Quantum Max Cut on a graph with 6 vertices and 6 edges, with weights

On 6 qubits, hᵢⱼ = (1 − SWAPᵢⱼ)/2 projects on a singlet. Bound the top eigenvalue λ of Σ w hᵢⱼ over the 6 edges:
w = 3 on 4–5
w = 2 on 2–3, 3–4
w = 1 on 1–2, 3–5, 5–6

Bounds are rounded outwards (lower ones down, upper ones up). Percentages come from the printed bounds, and the share of λ that the matching achieves is rounded down.

Any state's score bounds λ from below. A maximum cut, {1,3,5} | {2,4,6}, misses 3–5, and scores 9/2 as a product state. Singlets on the matching 2–3, 4–5 leave 1/4 on the other edges, and score 5 + 5/4 = 6.25.

From above, a star of d edges has Σh ≤ (d+1)/2, so the positive parts of 2⟨h⟩ − 1 form a fractional matching. Its dual, yᵢ + yⱼ ≥ w with y = 2 on {2,4} and 1 on {5} (0 elsewhere), gives λ ≤ (10 + 5)/2 = 7.5.

Squares of Hermitian operators are nonnegative, and expand by h² = h and {hᵢⱼ, hᵢₖ} = (hᵢⱼ + hᵢₖ − hⱼₖ)/2.
  (4 − 2h₁₂ − 3h₂₃)² = 16 − 9h₁₂ − 12h₂₃ − 3h₁₃, weight 16
  (4 − 3h₂₃ − 2h₃₄)² = 16 − 12h₂₃ − 9h₃₄ − 3h₂₄, weight 8
  (4 − 2h₃₄ − 3h₄₅)² = 16 − 9h₃₄ − 12h₄₅ − 3h₃₅, weight 12
  (9 − 7h₄₅ − 5h₅₆)² = 81 − 59.5h₄₅ − 47.5h₅₆ − 17.5h₄₆, weight 3
  (3 − 2(h₃₄ + h₃₅ + h₄₅))² = 9 − 6(h₃₄ + h₃₅ + h₄₅), weight 18
The weighted sum is ≥ 0, with constant 16×16 + 8×16 + 12×16 + 3×81 + 18×9 = 981. Dropping non-edges, each coefficient of −h should reach 144w:
  1–2: 16×9 = 144
  2–3: 16×12 + 8×12 = 288
  3–4: 8×9 + 12×9 + 18×6 = 288
  3–5: 12×3 + 18×6 = 144
  4–5: 12×12 + 3×59.5 + 18×6 = 430.5, short by 1.5
  5–6: 3×47.5 = 142.5, short by 1.5
Since h ≤ 1, λ ≤ (981 + 3)/144 < 6.8334.

Diagonalization certifies 6.62249 ≤ λ ≤ 6.62250. Measured from the lower end, the stars are 13% off and these squares 3.2%. At level k of a hierarchy, a semidefinite program finds the best sum of squares of degree-k polynomials in Paulis or swaps:
  Pauli level 1 (15 moments): λ ≤ 8.5001, 28% off
  swap level 1 (60 moments): λ ≤ 6.62304, 0.0083% off
  Pauli level 2 (60 moments): λ ≤ 6.62250, <0.001% off
  swap level 2 (75 moments, 0.2 s): λ ≤ 6.62250, <0.001% off

Total spin 3 scores 0. For each lower total spin S, the top eigenvalue, and its bound from swap level 1 with ⟨hS²⟩ = S(S+1)⟨h⟩ imposed:
  S = 2, irrep [5,1], dimension 6 − 1 = 5: x/2 ≈ 4.162, where x⁴ − 17x³ + 86x² − 120x + 44 = 0; bound 4.163
  S = 1, irrep [4,2], dimension 15 − 6 = 9: 6.477; bound 6.488
  S = 0, irrep [3,3], dimension 20 − 15 = 5: 6.622; bound 6.623
Only S = 0 has a bound reaching λ.

By the printed squares alone, the matching achieves 6.25/6.8334 ≥ 91.4% of λ.